Hydrogen in a spherical cavity with a metal wall: local-energy bounds

In atomic units, H = −½∇² − 1/r + 0.5 − 1/(4 − r²) acts in the 3D continuum region r < 2, with ψ = 0 at r = 2. The last two terms are the potentials of the charge that the nucleus and the electron induce on the grounded wall. Bound E, the lowest level with ℓ = 2, from both sides. Levels are counted within that sector.

Bounds are rounded outwards (lower ones down, upper ones up). Gaps come from the printed numbers.

Put r = 2x and write the radial function as r² f(x). On 0 < x < 1,
  Hf = [−(x − x³)f″ − (6 − 6x²)f′ − (4 − 2x − 4x² + 4x³)f]/(8x − 8x³).
The boundary condition is f(1) = 0. If f > 0 inside, E lies between the extremes of the local energy e = Hf/f (Barta). For e to stay finite, f needs f′(0) = −(2/3)f(0) (the cusp) and f″(1) = −5f′(1).

For f = a₀ + a₁x + a₂x² + a₃x³ that means 2a₀ + 3a₁ = 0, a₀ + a₁ + a₂ + a₃ = 0 and 5a₁ + 12a₂ + 21a₃ = 0, so f = 27 − 18x − 31x² + 22x³ = (1 − x)(27 + 9x − 22x²). Then e = (140 + 170x + 9x² − 22x³)/(54 + 72x − 26x² − 44x³), which is least near x = 0.09 and greatest at x = 1, so 2.57 ≤ E ≤ 297/56.

Degree 4 allows:
  f = (1 − x)(15 + 5x − 22x² + 8x³) = 15 − 10x − 27x² + 30x³ − 8x⁴,
  f′ = −10 − 54x + 90x² − 32x³,
  f″ = −54 + 180x − 96x²,
  (8x − 8x³)·Hf = 448x − 632x² − 364x³ + 744x⁴ − 76x⁵ − 152x⁶ + 32x⁷,
  e = (112 + 66x − 71x² − 22x³ + 8x⁴)/(30 + 40x − 34x² − 28x³ + 16x⁴).
Expand both polynomials in x^j(1 − x)^(4 − j):
j | numerator | denominator | ratio
0 | 112 | 30 | 3.733
1 | 514 | 160 | 3.213
2 | 799 | 266 | 3.004
3 | 482 | 144 | 3.347
4 | 93 | 24 | 3.875
The denominators are positive, so f has no other zero and e is a weighted mean of the ratios. Rows 2 and 4, rounded outwards, prove 3.003 ≤ E ≤ 3.875. Subdivision sharpens that to 3.203 ≤ E ≤ 3.875, with e least near x = 0.47.

Degree 8 does better:
  f = (1 − x)(159 + 53x − 195x² − 45x³ + 94x⁴ + 29x⁵ − 46x⁶ + 11x⁷) = 159 − 106x − 248x² + 150x³ + 139x⁴ − 65x⁵ − 75x⁶ + 57x⁷ − 11x⁸,
  f′ = −106 − 496x + 450x² + 556x³ − 325x⁴ − 450x⁵ + 399x⁶ − 88x⁷,
  f″ = −496 + 900x + 1668x² − 1300x³ − 2250x⁴ + 2394x⁵ − 616x⁶,
  (8x − 8x³)·Hf = 4214x − 2820x² − 10632x³ + 6026x⁴ + 12084x⁵ − 7912x⁶ − 5000x⁷ + 4906x⁸ − 638x⁹ − 272x¹⁰ + 44x¹¹,
  e = (2107 + 2804x − 1815x² − 3421x³ + 1015x⁴ + 1495x⁵ − 525x⁶ − 92x⁷ + 22x⁸)/(636 + 848x − 568x² − 960x³ + 196x⁴ + 492x⁵ − 68x⁶ − 140x⁷ + 44x⁸).
Expand both polynomials in x^j(1 − x)^(8 − j):
j | numerator | denominator | ratio
0 | 2107 | 636 | 3.31289
1 | 19660 | 5936 | 3.31199
2 | 76809 | 23176 | 3.31416
3 | 162565 | 49056 | 3.31387
4 | 202315 | 61076 | 3.31251
5 | 151177 | 45612 | 3.31441
6 | 66495 | 20080 | 3.31150
7 | 15892 | 4800 | 3.31083
8 | 1590 | 480 | 3.31250
Rows 7 and 5, rounded outwards, prove 3.31083 ≤ E ≤ 3.31442. Subdivision sharpens that to 3.31173 ≤ E ≤ 3.31342, with e least near x = 0.90.

The next level in the sector is Δ ≈ 5.96 higher. Polynomials fitted to flatten e about a numerical solution's energy, checked exactly, give:
degree | lower | upper | gap/Δ | seconds
5 | 3.22 | 3.39 | 0.029 | 0.009
7 | 3.3101 | 3.3150 | 8.2e-4 | 0.01
9 | 3.312674 | 3.312742 | 1.1e-5 | 0.01
11 | 3.31270846 | 3.31270913 | 1.1e-7 | 0.02

At E ≈ 3.3127 the eigenfunction's series begins 1 − 0.667x − 1.56x² + 0.941x³ + 0.901x⁴ − 0.506x⁵, and f/159 begins 1 − 0.667x − 1.56x² + 0.943x³ + 0.874x⁴ − 0.409x⁵. The printed f of degree 8 has ⟨r⟩ ≈ 1.294, against 1.294 for the eigenfunction (both uncertified). Its bounds are 2.8e-4 Δ apart, while its mean energy is only 6.8e-9 Δ above E (from unrounded values).

Local-energy bounds on the lowest level at four values of ℓ:
ℓ | lower | upper
0 | 0.0226 | 0.0227
1 | 1.6303 | 1.6304
2 | 3.3127 | 3.3128
3 | 5.2675 | 5.2676
So E lies above the lowest levels of ℓ = 0 and 1, and below every level of ℓ = 3.